Building Bazley's bound for ¹A′, ³A′ and ³A″ in Be₂H⁷⁺ (isosceles triangle with apex angle 90°, R = 0.8 bohr)

Two electrons move in the continuum around fixed nuclei: Be(1) and H are each a distance R from Be(2), at an angle of 90°, where R = 0.8. In atomic units Ĥ = h₁ + h₂ + 1/r₁₂, with h = −∇²/2 − 4/r_Be(1) − 4/r_Be(2) − 1/r_H. Energies omit the nuclear repulsion, 4/0.8 + 16/0.8 + 4/1.131 ≈ 28.54. The point group is Cs, with Be(1) at (0.45, 0, 0), Be(2) at (−0.33, −0.16, 0) and H at (−0.49, 0.63, 0). In each of the sectors ¹A′ (totally symmetric), ³A′ and ³A″ (transforming like z), the levels are E₀ ≤ E₁ ≤ …, with each multiplet counted once. Which configurations carry the lower bound on E₀?

Bounds are rounded outwards (lower ones down, upper ones up). Gaps and percentages come from the printed numbers.

The states of h below −2.03 are counted by the eigenvalues above 1 of its Birman–Schwinger kernel. Expanding that in 1950 Sturmians, with a bound on the rest, shows that eigenvalue number 30 is at most 0.963, so there are only 29: 19×a′ + 10×a″. Gaussian orbitals |i⟩ approximate those, and 5×a′ + 2×a″ more, marked °, allow for correlation. Bounds on their residuals prove h ≥ Σ eᵢ|i⟩⟨i| − 2.03(1 − P), where P projects on all 36. These are the main ones used below, with their radius about the centre of charge, their mean inverse distance from each kind of centre (which shows where they sit) and their e:

orbital | √⟨r²⟩ | ⟨1/r_Be(1)⟩ | ⟨1/r_Be(2)⟩ | ⟨1/r_H⟩ | e
1a′ | 0.508 | 2.51 | 2.86 | 1.13 | −15.253
2a′ | 0.606 | 2.99 | 2.65 | 1.05 | −12.303
3a′ | 0.873 | 1.20 | 1.38 | 1.66 | −7.460
1a″ | 0.889 | 1.27 | 1.32 | 0.96 | −6.991
4a′ | 1.2 | 1.01 | 1.18 | 0.89 | −5.852
5a′ | 1.1 | 1.29 | 1.30 | 0.95 | −5.131
6a′ | 1.3 | 1.14 | 0.93 | 1.01 | −4.878
2a″ | 1.3 | 1.00 | 0.97 | 0.80 | −4.448
4a″ | 1.9 | 0.69 | 0.71 | 0.58 | −3.527
10a′ | 2.3 | 0.57 | 0.63 | 0.53 | −3.071
11a′ | 2.2 | 0.69 | 0.68 | 0.58 | −2.805
10a″ | 3.3 | 0.42 | 0.44 | 0.38 | −2.111
20a′° | 1.5 | 1.40 | 1.79 | 0.97 | −1.476
11a″° | 1.4 | 1.64 | 1.49 | 0.85 | −0.669
23a′° | 1.4 | 2.40 | 1.98 | 0.83 | −0.462
12a″° | 1.6 | 1.36 | 1.54 | 0.85 | −0.223

Without repulsion a configuration has its bare energy, the sum of its e. A state with an electron outside P is only known to lie above −15.253 − 2.03 = −17.283, a ceiling on every bound from these orbitals. Bazley's projection restores part of the repulsion: by Cauchy–Schwarz, 1/r₁₂ is at least the operator that is (Q r₁₂ Q)⁻¹ on a set Q of configurations and 0 elsewhere, so that replacement lowers every level. A bound is set either by an eigenvalue of the matrix inside Q or by something left outside. Q starts from the lowest configuration. Each later step adds the lowest one outside if that holds the bound down, and otherwise the one that gains most at that step. The first few give a certificate: with their bare energies D on a diagonal and a rounded matrix M ≥ Q r₁₂ Q, completing squares in D + M⁻¹ − x leaves as many negative ones as there are eigenvalues below x. That is done with the exact M⁻¹ and shown rounded, without terms under 0.0005, and rounding M and x can leave it a little below the table's row for the same configurations. The conclusions use each table's last row, and not these short certificates.

¹A′ has 24·25/2 (a′⊗a′) + 12·13/2 (a″⊗a″) = 378 configurations. From above, 256 correlated Gaussians give −28.5504, which leaves 1.9556 to recover from bare (1a′)².

added to Q | its bare energy | bound set by | E₀ ≥ | recovered
(1a′)² | −15.253 − 15.253 = −30.506 | Q's matrix | −28.958 | 79.2%
(2a′)² | −12.303 − 12.303 = −24.606 | Q's matrix | −28.863 | 84.0%
1a′ 4a′ | −15.253 − 5.852 = −21.105 | Q's matrix | −28.825 | 86.0%
1a′ 20a′° | −15.253 − 1.476 = −16.729 | Q's matrix | −28.806 | 86.9%
1a′ 10a′ | −15.253 − 3.071 = −18.324 | Q's matrix | −28.782 | 88.2%
2a′ 23a′° | −12.303 − 0.462 = −12.765 | Q's matrix | −28.777 | 88.4%
2a′ 6a′ | −12.303 − 4.878 = −17.181 | Q's matrix | −28.772 | 88.7%
all 378 |  | Q's matrix | −28.677 | 93.5%

For the first three, with x = −28.828:

rows of M | rows of M⁻¹, to four decimals | diagonal of D + M⁻¹ − x
0.647  −0.193  −0.146 | 1.7158  0.4279  0.1886 | 0.0378
−0.193  0.751  0.052 | 0.4279  1.4422  −0.0104 | 5.6642
−0.146  0.052  1.210 | 0.1886  −0.0104  0.8497 | 8.5727

The quadratic form is about 8.573(v₃ + 0.022v₁ − 0.001v₂)² + 5.664(v₂ + 0.076v₁)² + 0.0013v₁². Outside Q nothing is below 1a′ 2a′ at −27.556, so E₀ ≥ −28.828, against the table's −28.825.

³A′ has 24·23/2 (a′⊗a′) + 12·11/2 (a″⊗a″) = 342 configurations. From above, 256 correlated Gaussians give −26.2988, which leaves 1.2572 to recover from bare 1a′ 2a′.

added to Q | its bare energy | bound set by | E₀ ≥ | recovered
1a′ 2a′ | −15.253 − 12.303 = −27.556 | Q's matrix | −26.448 | 88.1%
2a′ 4a′ | −12.303 − 5.852 = −18.155 | Q's matrix | −26.433 | 89.3%
2a′ 5a′ | −12.303 − 5.131 = −17.434 | Q's matrix | −26.418 | 90.5%
2a′ 20a′° | −12.303 − 1.476 = −13.779 | Q's matrix | −26.408 | 91.3%
2a′ 10a′ | −12.303 − 3.071 = −15.374 | Q's matrix | −26.398 | 92.1%
1a′ 6a′ | −15.253 − 4.878 = −20.131 | Q's matrix | −26.393 | 92.5%
2a′ 11a′ | −12.303 − 2.805 = −15.108 | Q's matrix | −26.389 | 92.8%
all 342 |  | Q's matrix | −26.347 | 96.2%

For the first three, with x = −26.42:

rows of M | rows of M⁻¹, to four decimals | diagonal of D + M⁻¹ − x
0.903  −0.131  −0.125 | 1.1401  0.1137  0.1166 | 0.0041
−0.131  1.283  0.030 | 0.1137  0.7912  −0.0080 | 9.0562
−0.125  0.030  1.193 | 0.1166  −0.0080  0.8506 | 9.8366

The quadratic form is about 9.837(v₃ + 0.012v₁ − 0.001v₂)² + 9.056(v₂ + 0.013v₁)² + 0.0012v₁². Outside Q nothing is below 1a′ 3a′ at −22.713, so E₀ ≥ −26.42, against the table's −26.418.

³A″ has 24·12 (a′⊗a″) = 288 configurations. From above, 256 correlated Gaussians give −21.0959, which leaves 1.1481 to recover from bare 1a′ 1a″.

added to Q | its bare energy | bound set by | E₀ ≥ | recovered
1a′ 1a″ | −15.253 − 6.991 = −22.244 | Q's matrix | −21.243 | 87.2%
1a′ 4a″ | −15.253 − 3.527 = −18.780 | Q's matrix | −21.220 | 89.2%
1a″ 4a′ | −6.991 − 5.852 = −12.843 | Q's matrix | −21.208 | 90.2%
2a′ 2a″ | −12.303 − 4.448 = −16.751 | Q's matrix | −21.197 | 91.2%
1a′ 12a″° | −15.253 − 0.223 = −15.476 | Q's matrix | −21.189 | 91.9%
1a′ 10a″ | −15.253 − 2.111 = −17.364 | Q's matrix | −21.176 | 93.0%
2a′ 11a″° | −12.303 − 0.669 = −12.972 | Q's matrix | −21.172 | 93.4%
all 288 |  | Q's matrix | −21.134 | 96.7%

For the first three, with x = −21.209:

rows of M | rows of M⁻¹, to four decimals | diagonal of D + M⁻¹ − x
0.999  −0.223  −0.140 | 1.0417  0.1237  0.0936 | 0.0067
−0.223  1.847  0.040 | 0.1237  0.5564  −0.0033 | 2.9854
−0.140  0.040  1.505 | 0.0936  −0.0033  0.6732 | 9.0392

The quadratic form is about 9.039(v₃ + 0.010v₁)² + 2.985(v₂ + 0.041v₁)² + 0.0006v₁². Outside Q nothing is below 1a′ 2a″ at −19.701, so E₀ ≥ −21.209, against the table's −21.208.

Taking out of the full Q every configuration with an orbital of one symmetry lowers the bounds by:

orbitals | ¹A′ | ³A′ | ³A″
a′ | 1.829 (to bare (1a′)²) | 1.209 (to bare 1a′ 2a′) | 1.110 (to bare 1a′ 1a″)
a″ | 0.023 | 0.004 | 1.110 (to bare 1a′ 1a″)

The full bounds took 20 s. In the vector that attains each (uncertified), the slack comes from the projected repulsion and from replacing h by e. Those two parts reach from the unrounded bound up to that vector's own true energy, and so need not add up to the gap to the Gaussians' upper bound. That gap is also given relative to the ionization energy (the ion's ground energy, from a separate trial function, less this level's upper bound: −15.240 + 28.550 = 13.310 for ¹A′, −15.240 + 26.298 = 11.058 for ³A′, −15.240 + 21.095 = 5.855 for ³A″).

sector | leading weights | true − projected repulsion | ⟨h₁ + h₂⟩ − bare | gap
¹A′ | (1a′)² 0.988, (2a′)² 0.0088, 1a′ 4a′ 0.0012 | 1.8568 − 1.7471 = 0.1097 | 0.0287 | 0.1266 (0.95%)
³A′ | 1a′ 2a′ 0.998, 2a′ 4a′ 0.00026, 2a′ 5a′ 0.00025 | 1.2137 − 1.1966 = 0.0171 | 0.0331 | 0.0482 (0.44%)
³A″ | 1a′ 1a″ 0.994, 1a′ 4a″ 0.0035, 2a′ 2a″ 0.00065 | 1.1085 − 1.0831 = 0.0254 | 0.0163 | 0.0381 (0.65%)